Stability against breakup of charges (−1, −1, −2, +3) of masses (10, 3, 3, 1)

Four point charges move in continuous three-dimensional space, with H = Σ pᵢ²/2mᵢ + Σᵢ<ⱼ qᵢqⱼ/rᵢⱼ and ħ = 1. Particles 1 to 4 have charges −1, −1, −2, +3 and masses 10, 3, 3, 1. E is the bottom of the spectrum, at zero total momentum. Labels such as 14 name groups of particles. Is there a bound state, and by how much?

All bounds are rounded outwards (lower ones down, upper ones up). Percentages come from the printed numbers and, except the first trial function's, are rounded down.

By the HVZ theorem the continuum starts at the lowest breakup into two fragments. A trial energy proves binding only against lower bounds on those. A fragment with no attraction counts as 0, and a pair with attraction −g/r and ν = 1/mᵢ + 1/mⱼ has −g²/(2ν). Triples are bounded below by a verified local energy (Barta) or by their pairs. Upper bounds come from Gaussians or from their own breakups. Rounded outwards:
14: g = 3, ν = 1.1, energy [−4.090910, −4.090909]
24: g = 3, ν = 4/3, energy −3.375
34: g = 6, ν = 4/3, energy −13.5
124: [−6.845480, −6.830709], at least 66% below its pair 14
134: [−14.869600, −14.831003], at least 9.8% below its pair 34
234: [−14.377600, −14.349466], at least 6.2% below its pair 34

The breakups are:
fragments | their charges | energy
134 + 2 | 0, −1 | [−14.869600, −14.831003]
234 + 1 | 0, −1 | [−14.377600, −14.349466]
12 + 34 | −2, +1 | −13.5
124 + 3 | +1, −2 | [−6.845480, −6.830709]
14 + 23 | +2, −3 | [−4.090910, −4.090909]
13 + 24 | −3, +2 | −3.375
123 + 4 | −4, +3 | 0
The lowest is 134 + 2.

A first trial function is exp(−Σ aᵢⱼrᵢⱼ²), with a₁₄ = 0.31, a₂₄ = 0.0097, a₃₄ = 5.7 and the rest zero. Its kinetic energy is (3/2)Σaν ≈ (3/2)(0.31 × 1.1 + 0.0097 × 4/3 + 5.7 × 4/3) ≈ 11.93. Each ⟨1/r⟩ is √(8/(πΩ)), where Ω is the pair's resistance in a network of conductances aᵢⱼ: Ω₁₂ = 106.3, Ω₁₃ = 3.401, Ω₁₄ = 3.226, Ω₂₃ = 103.3, Ω₂₄ = 103.1, Ω₃₄ = 0.1754. The potential energy is 0.1548 + 2 × 0.8653 − 3 × 0.8885 + 2 × 0.1570 − 3 × 0.1572 − 6 × 3.810 ≈ −23.80. The total, about −11.87, is 20% short of −14.869600.

Sums of such Gaussians, with every aᵢⱼ locally optimized as a random search adds terms, under a growing cap on their widths, give in ball arithmetic the upper bounds U. Margins are relative, and rounded down.
Gaussians | U | margin below −14.869600 | below −14.831003 (no proof) | seconds
1 | −12.3922 | −16.7% | −16.5% | 0.06
3 | −14.2948 | −3.87% | −3.62% | 0.2
8 | −14.7758 | −0.631% | −0.373% | 0.6
20 | −14.827318 | −0.285% | −0.0249% | 1.3
60 | −14.830820 | −0.261% | −0.00124% | 2.8
200 | −14.831062 | −0.260% | 3.97×10⁻⁴% | 11

The best U is 5.9×10⁻⁵ below the fragments' own upper bound, but two upper bounds prove nothing. Binding stays unproved until 134 + 2 can be shown to lie above −14.831062. A separate splitting of H into triples gives E ≥ −15.163, so the binding energy is at most 0.332.

In the last trial state (⟨1/r⟩ is rounded so as to raise the energy, and ⟨r⟩ is uncertified):
pairs | qᵢqⱼ | ⟨1/r⟩ | ⟨r⟩ | ⟨r⟩ of the pair alone
12 | +1 | 0.019271 | 65.1 | –
13 | +2 | 2.0237 | 0.644 | –
14 | −3 | 2.3313 | 0.630 | 0.550
23 | +2 | 0.019281 | 65.1 | –
24 | −3 | 0.019283 | 65.1 | 0.667
34 | −6 | 4.4525 | 0.337 | 0.333